The scattering length of the finite-range potential 1/√r in the s wave, bounded by its Born series

In the continuum in three dimensions, H = −∇² + g v(r) (ħ = 1, mass ½), with v(r) = 1/√r for r < 1 and v = 0 beyond. At zero energy and ℓ = 0 the radial function R approaches 1 − a/r. How tightly do N Born terms confine a at g = −1.17 and g = 6, and what changes with ℓ = 1?

Bounds are rounded outwards (lower ones down, upper ones up), as is the limit on the eigenvalues x, but coefficients in formulas go to the nearest. Percentages, except shares of μ, come from the printed numbers.

Expand R = Σ(−g)ⁿfₙ from the free solution f₀ = 1. Later orders are bounded and solve −fₙ₊₁″ − 2fₙ₊₁′/r = v fₙ with fₙ₊₁′(1) = −fₙ₊₁(1). Then a = m₀g − m₁g² + m₂g³ − …, with mₙ = fₙ₊₁(1).

v f₀ = 1/√r
f₁ = 2/3 − 4r^(3/2)/15
m₀ = 2/5 = 0.4
v f₁ = 2/(3√r) − 4r/15
f₂ = 16/45 − 8r^(3/2)/45 + r³/45
m₁ = 1/5 = 0.2
v f₂ = 16/(45√r) − 8r/45 + r^(5/2)/45
f₃ = 74/405 − 64r^(3/2)/675 + 2r³/135 − 4r^(9/2)/4455
m₂ = 28/275 ≈ 0.1018182
v f₃ = 74/(405√r) − 64r/675 + 2r^(5/2)/135 − 4r⁴/4455
f₄ = 6238/66825 − 296r^(3/2)/6075 + 16r³/2025 − 8r^(9/2)/13365 + 2r⁶/93555
m₃ = 4/77 ≈ 0.05194805
m₄ = 4338/163625, m₅ = 2214/163625

These are moments of a positive measure μ on the eigenvalues x of the Birman–Schwinger kernel K = √v (−∇²)⁻¹ √v, and a = ∫ g dμ/(1 + gx). Here Tr K = 2/3 ≈ 0.66667, which exceeds each x, so 0 < x < 1/1.5. For g > −1.5, Jensen's inequality for dμ shows that (2g/5)/(1 + g/2) is below a for repulsion and above it for attraction. For x dμ it gives a ≤ 2g/5 − (g²/5)/(1 + 28g/55). For (1 − 1.5x)dμ, whose mean is (m₁ − 1.5m₂)/(m₀ − 1.5m₁) = 26/55, it gives a ≥ (11g/32)/(1 + 26g/55) + (9g/160)/(1 + 2g/3). With m₀m₂ − m₁² = 1/1375, m₀m₃ − m₁m₂ = 4/9625 and m₁m₃ − m₂² = 12/529375, the two-point Gauss rule sharpens the first formula to (2g/5 + g²/35)/(1 + 4g/7 + 12g²/385). Decimals are shown rounded, while these formulas, the Born sums and the bounds use unrounded ones. The tables use such rules for N moments, fixing nodes at the ends of the range as needed (Radau, Lobatto), and gaps are relative to a as found by direct integration.

At g = −1.17 the sector has no bound state, since 1.17 < 1.5:
N | Born sum | lower | upper | gap
1 | −0.4680 | −2.13 | −0.46 | 146%
2 | −0.7418 | −1.72 | −1.127 | 52%
3 | −0.9049 | −1.200 | −1.1450 | 4.8%
4 | −1.002 | −1.1510 | −1.146467 | 0.40%
5 | −1.060 | −1.146525 | −1.14648042 | 0.0039%
Direct integration (uncertified) gives −1.14648075, so the four-term sum misses by 13% and the Gauss rule by 0.0012%.

At g = 6 the series diverges, its radius being below m₀/m₁ ≈ 2.000:
N | Born sum | lower | upper | gap
1 | 2.400 | 0.480 | 2.40 | 311%
2 | −4.800 | 0.600 | 0.960 | 58%
3 | 17.19 | 0.605 | 0.6243 | 3.1%
4 | −50.13 | 0.61768 | 0.6225 | 0.78%
5 | 156.0 | 0.61772 | 0.617883 | 0.026%
6 | −475.3 | 0.61786102 | 0.617878 | 0.0027%
Direct integration (uncertified) gives 0.61786153, so the upper bound has 96% of the slack at N = 4. The hard sphere's a ≤ 1 beats the upper bound up to N = 1.

With ℓ = 1, R approaches r − a/r², R/r = Σ(−g)ⁿfₙ, f₀ = 1 and −fₙ₊₁″ − 4fₙ₊₁′/r = v fₙ with fₙ₊₁′(1) = −3fₙ₊₁(1):
v f₀ = 1/√r
f₁ = 2/9 − 4r^(3/2)/27
m₀ = 2/27 ≈ 0.07407407
v f₁ = 2/(9√r) − 4r/27
f₂ = 8/243 − 8r^(3/2)/243 + 2r³/243
m₁ = 2/243 ≈ 0.008230453
v f₂ = 8/(243√r) − 8r/243 + 2r^(5/2)/243
f₃ = 28/6561 − 32r^(3/2)/6561 + 4r³/2187 − 8r^(9/2)/32805
m₂ = 32/32805 ≈ 0.0009754611
v f₃ = 28/(6561√r) − 32r/6561 + 4r^(5/2)/2187 − 8r⁴/32805
f₄ = 52/98415 − 112r^(3/2)/177147 + 16r³/59049 − 16r^(9/2)/295245 + 4r⁶/885735
m₃ = 104/885735 ≈ 0.0001174166
Now Tr K = 2/9 ≈ 0.22222 and Tr K² = 4/243 ≈ 0.016461, so 0 < x < 1/7.7. For g > −7.7, (845g/38088)/(1 + 118g/1755) + (5929g/114264)/(1 + 10g/77) ≤ a ≤ 2g/27 − (2g²/243)/(1 + 16g/135). At g = −1.17 that is −0.0997606 ≤ a ≤ −0.0997471, around the integrated −0.099751921, a gap of 0.014% instead of 4.8%. The Gauss rule (2g/27 + 2g²/729)/(1 + 4g/27 + 4g²/1215) gives a ≤ −0.099751890. Numerically, the largest x is 1/8.259 instead of 1/1.959, and its share of μ 89% instead of 98%.